Blume–Capel model on the bcc lattice, with J₁, J₂, h and D

The infinite bcc lattice consists of the integer points (x, y, z) with all three coordinates even or all odd, with metric R² = x² + y² + z². Each site has a spin S = 0 or ±1, and H = Σ J SᵢSⱼ + Σ D Sᵢ² − Σ h Sᵢ, counting each pair once, with couplings labelled by symmetry class.

class | R² | example | pairs per site
1 | 3 | (0,0,0) to (1,1,1) | 4
2 | 4 | (0,0,0) to (2,0,0) | 3

Bound the ground-state energy per site, E₀, for (J₁, J₂, h, D) = (3, 3, 2, 4), (10, 7, 80, 30), (2, 1, 10, 4), (3, 3, 20, 10), (3, 3, 40, 4), (3, 2, 17, 1) and (4, 3, 17, 3).

With spatial averages M = ⟨S⟩, Q = ⟨S²⟩ and C = ⟨SᵢSⱼ⟩, the energy per site is E = 4J₁C₁ + 3J₂C₂ − hM + DQ. An inequality that holds in every state of a small cluster can be averaged over all the cluster's symmetry images. That makes it a linear constraint on these moments in any configuration, periodic or not. Below, a, b, c, … are the values on a cluster's sites, in order, and brackets give the classes of their pairs. Each step adds a constraint that the last optimum violates, and minimizes E again. The steps were picked from a wider search, with the final certificate known.

For (3, 3, 2, 4), E = −2M + 4Q + 12C₁ + 9C₂. Term by term, E ≥ −23 at the moments (M, Q, C₁, C₂) = (1, 0, −1, −1).
On the site a (0,0,0), the integer N = a has ⟨N⟩ = M and ⟨N²⟩ = Q, so N(N−1) ≥ 0 gives L₁ = −M + Q ≥ 0. It was −1 at the last optimum; now linear programming gives E ≥ −21 at (0, 0, −1, −1).
On (0,0,0), (2,0,0) [in class 2], (a+b)(a+b−1) ≥ 0 gives L₂ = −M + Q + C₂ ≥ 0. It was −1; now E ≥ −19 at (−1, 0, −1, −1).
On (0,0,0), (1,1,1) [in class 1], (a+b)(a+b+1) ≥ 0 gives L₃ = M + Q + C₁ ≥ 0. It was −2; now E ≥ −17 at (0, 1, −1, −1).
On the triangle a (0,0,0), b (2,0,0), c (1,1,1) [ac, bc in class 1; ab in 2], ab + ac + bc ≥ −1 in all 3³ states, so L₄ = 1 + 2C₁ + C₂ ≥ 0. It was −2; now E ≥ −6 at (−1/2, 1/2, 0, −1).
On the sites of L₄, a² + b² + 2ab + ac + bc ≥ 0 in all 3³ states, so L₅ = Q + C₁ + C₂ ≥ 0. It was −1/2; now E ≥ −5 at (1/2, 1/2, −1/2, 0).
The certificate is E + 5 = 2L₂ + 5L₄ + 2L₅, in which no term is negative. From above, a search of periodic cells suggests S = −1 where x + y + z ≡ 0, 1 mod 4; otherwise S = +1 (4-site cell). Per cell SᵢSⱼ sums to 0 over 16 and −12 over 12 pairs, and the moments are (0, 1, 0, −1), so E₀ = −5.
Relative to the ordering energy (a uniformly random configuration’s energy minus this one’s), 8/3 + 5 = 23/3, the gap went 235%, 209%, 183%, 157%, 13%, 0, and dropping one constraint reopens it to 26% (L₂), 65% (L₄) or 13% (L₅). The simpler choice of S = 0 everywhere has moments (0, 0, 0, 0), so the certificate's nonzero term is L₄ = 1, and it lies 5·1 = 5 above the lower bound.

For (10, 7, 80, 30), E = −80M + 30Q + 40C₁ + 21C₂. With L₁ to L₅, E ≥ −70 at (1, 1, −1/2, 0).
On the sites of L₂, (a+b−1)(a+b−2) ≥ 0 gives L₆ = 1 − 3M + Q + C₂ ≥ 0. It was −1; now E ≥ −69 at (1, 1, −1, 1).
On the sites of L₃, (a+b)(a+b−1) ≥ 0 gives L₇ = −M + Q + C₁ ≥ 0. It was −1; now E ≥ −191/5 at (3/5, 1, −2/5, −1/5).
On the sites of L₂, −a − b + ab ≥ −1 in all 3² states, so L₈ = 1 − 2M + C₂ ≥ 0. It was −2/5; now E ≥ −30 at (1/2, 1, −1/2, 0).
On the sites of L₄, (a+b+c−1)(a+b+c−2) ≥ 0 gives L₉ = 2 − 9M + 3Q + 4C₁ + 2C₂ ≥ 0. It was −3/2; now E ≥ −91/5 at (1/5, 3/5, −2/5, −1/5).
On the tetrahedron a (0,0,0), b (2,0,0), c (1,−1,1), d (1,1,1) [ac, ad, bc, bd in 1; ab, cd in 2], N = a+b+c+d has ⟨N⟩ = 4M and ⟨N²⟩ = 4Q + 8C₁ + 4C₂, so (N−1)(N−2) ≥ 0 gives L₁₀ = 1 − 6M + 2Q + 4C₁ + 2C₂ ≥ 0. It was −1; now E ≥ −15 at (1/2, 1/2, 1/4, 0).
The certificate is E + 15 = 6L₁ + L₈ + 4L₉ + 6L₁₀. Take S = +1 where x + y + z ≡ 0, 1 mod 4; otherwise S = 0 (4-site cell). Per cell SᵢSⱼ sums to 4 over 16 and 0 over 12 pairs, which matches the optimum, so E₀ = −15.
Relative to the ordering energy, 20 + 15 = 35, the gap went 157%, 154%, 66%, 43%, 9.1%, 0, and dropping one constraint reopens it to 1.9% (L₁), 11% (L₉) or 9.1% (L₁₀). Dropping just L₈ costs nothing. For general couplings the multipliers are (6J₂ + 3D − 4J₁ − h)/2 on L₁, 3J₂ − 2J₁ on L₈, (h − 6J₂ − D)/2 on L₉ and (2J₁ + 6J₂ − h + D)/2 on L₁₀. Varying h alone, the proof holds for 72 ≤ h ≤ 92.

For (2, 1, 10, 4), E = −10M + 4Q + 8C₁ + 3C₂. With L₁ to L₁₀, E ≥ −7/3 at (1/6, 1, −5/6, 2/3).
On the sites of L₄, −a − b − 2c + 2c² + ab + 2ac + 2bc ≥ −1 in all 3³ states, so L₁₁ = 1 − 4M + 2Q + 4C₁ + C₂ ≥ 0. It was −1/3; now E ≥ −2 at (1/2, 1, −1/2, 1).
The certificate is E + 2 = L₁₀ + L₁₁. Take S = −1 where x + y + z ≡ 0 mod 4; S = 0 for 2; otherwise S = +1 (4-site cell). Per cell SᵢSⱼ sums to −8 over 16 and 6 over 12 pairs, and the moments are (1/4, 3/4, −1/2, 1/2), so E₀ = −2.
Relative to the ordering energy, 8/3 + 2 = 14/3, the gap went 7.1%, 0, and dropping one constraint reopens it to 21% (L₁₀) or 7.1% (L₁₁). The simpler choice of S = +1 where x ≡ 0 mod 2; otherwise S = 0 (2-site cell) has moments (1/2, 1/2, 0, 1/2), so the certificate's nonzero term is L₁₁ = 1/2, and it lies 1/2 above the lower bound.

For (3, 3, 20, 10), E = −20M + 10Q + 12C₁ + 9C₂. With L₁ to L₁₁, E ≥ −21/8 at (1/8, 1/4, −1/8, −1/8).
On the sites of L₄, (a+b+c)(a+b+c−1) ≥ 0 gives L₁₂ = −3M + 3Q + 4C₁ + 2C₂ ≥ 0. It was −3/8; now E ≥ −5/2 at (1/4, 1/4, 0, 0).
The certificate is E + 5/2 = (10/3)L₂ + (2/3)L₇ + (5/2)L₁₀ + (1/3)L₁₂. Take S = +1 where x + y + z ≡ 0 mod 4; otherwise S = 0 (4-site cell). Per cell SᵢSⱼ sums to 0 over 16 and 0 over 12 pairs, which matches the optimum, so E₀ = −5/2.
Relative to the ordering energy, 20/3 + 5/2 = 55/6, the gap went 1.4%, 0, and dropping one constraint reopens it to 16% (L₂), 16% (L₁₀) or 1.4% (L₁₂). Dropping just L₇ costs nothing. For general couplings the multipliers are (6J₂ + h + 3D − 16J₁)/6 on L₂, (h + 3D − 4J₁ − 12J₂)/3 on L₇, (h − D)/4 on L₁₀ and (4J₁ + 3J₂ − h)/3 on L₁₂. Varying h alone, the proof holds for 18 ≤ h ≤ 21.

For (3, 3, 40, 4), E = −40M + 4Q + 12C₁ + 9C₂. With L₁ to L₁₂, E ≥ −21 at (1, 1, 1/2, 1).
On the sites of L₃, (a+b−1)(a+b−2) ≥ 0 gives L₁₃ = 1 − 3M + Q + C₁ ≥ 0. It was −1/2; now E ≥ −19 at (5/7, 1, 1/7, 3/7).
On the sites of L₃, −a − b + ab ≥ −1 in all 3² states, so L₁₄ = 1 − 2M + C₁ ≥ 0. It was −2/7; now E ≥ −17 at (2/3, 2/3, 1/3, 1/3).
On the sites of L₁₀, N = a+b+c+d has ⟨N⟩ = 4M and ⟨N²⟩ = 4Q + 8C₁ + 4C₂, so (N−2)(N−3) ≥ 0 gives L₁₅ = 3 − 10M + 2Q + 4C₁ + 2C₂ ≥ 0. It was −1/3; now E ≥ −33/2 at (3/4, 3/4, 1/2, 1/2).
The certificate is E + 33/2 = L₁ + 6L₈ + 6L₁₄ + (3/2)L₁₅. Take S = 0 where x + y + z ≡ 0 mod 4; otherwise S = +1 (4-site cell). Per cell SᵢSⱼ sums to 8 over 16 and 6 over 12 pairs, which matches the optimum, so E₀ = −33/2.
Relative to the ordering energy, 8/3 + 33/2 = 115/6, the gap went 23%, 13%, 2.6%, 0, and dropping one constraint reopens it to 6.5% (L₈), 4.3% (L₁₄) or 2.6% (L₁₅). Dropping just L₁ costs nothing. As M = 3/4 − (1/2)L₁ − (1/2)L₈ − L₁₄ + (1/4)L₁₅, any configuration within ε of E₀ has 3/4 − (1/2)ε ≤ M ≤ 3/4 + (1/6)ε.

For (3, 2, 17, 1), E = −17M + Q + 12C₁ + 6C₂. With L₁ to L₁₅, E ≥ −47/6 at (1/6, 1, −2/3, 1/3).
On the tetrahedron a (0,0,0), b (2,0,0), c (1,−1,1), d (1,1,1), add these lines, whose means follow the arrows:
  −(a + b + c + d) → −4M
  ac + ad + bc + bd → 4C₁
  ab + cd → 2C₂
Over 3⁴ states the least sum is −2, so L₁₆ = 1 − 2M + 2C₁ + C₂ ≥ 0. It was −1/3; now E ≥ −15/2 at (1/2, 1, 0, 0).
The certificate is E + 15/2 = L₈ + (1/2)L₁₀ + 2L₁₄ + 4L₁₆. Take S = −1 where x + y + z ≡ 0 mod 4; otherwise S = +1 (4-site cell). Per cell SᵢSⱼ sums to 0 over 16 and 0 over 12 pairs, which matches the optimum, so E₀ = −15/2.
Relative to the ordering energy, 2/3 + 15/2 = 49/6, the gap went 4.1%, 0, and dropping one constraint reopens it to 4.1% (L₁₆). Dropping just L₈, L₁₀ or L₁₄ costs nothing. As M = 1/2 − (1/4)L₈ − (1/2)L₁₄ + (1/4)L₁₆, any configuration within ε of E₀ has 1/2 − (1/4)ε ≤ M ≤ 1/2 + (1/16)ε.

For (4, 3, 17, 3), E = −17M + 3Q + 16C₁ + 9C₂. With L₁ to L₁₆, E ≥ −27/4 at (1/8, 5/8, −1/8, −1/2).
On the sites of L₁₀, N = a+b+c+d has ⟨N⟩ = 4M and ⟨N²⟩ = 4Q + 8C₁ + 4C₂, so N(N−1) ≥ 0 gives L₁₇ = −M + Q + 2C₁ + C₂ ≥ 0. It was −1/4; now E ≥ −13/2 at (1/4, 3/4, 0, −1/2).
The certificate is E + 13/2 = L₂ + (1/2)L₁₀ + 6L₁₆ + L₁₇. Take S = −1 where x + y + z ≡ 0 mod 4; S = 0 for 1; otherwise S = +1 (4-site cell). Per cell SᵢSⱼ sums to 0 over 16 and −6 over 12 pairs, which matches the optimum, so E₀ = −13/2.
Relative to the ordering energy, 2 + 13/2 = 17/2, the gap went 2.9%, 0, and dropping one constraint reopens it to 2.9% (L₁₀), 15% (L₁₆) or 2.9% (L₁₇). Dropping just L₂ costs nothing. For general couplings the multipliers are 3J₂ − 2J₁ on L₂, (h + D − 6J₂)/4 on L₁₀, 3J₂ − D on L₁₆ and (4J₁ − h + D)/2 on L₁₇. Varying D alone, the proof holds for 1 ≤ D ≤ 9. Below 1 the structure is beaten by S = −1 where x + y + z ≡ 0, 1 mod 4; otherwise S = +1 (4-site cell), with moments (0, 1, 0, −1). Above 9 it is beaten by S = +1 where x + y + z ≡ 0 mod 4; otherwise S = 0 (4-site cell), with moments (1/4, 1/4, 0, 0).

The searches whose results were kept took 0.7 s.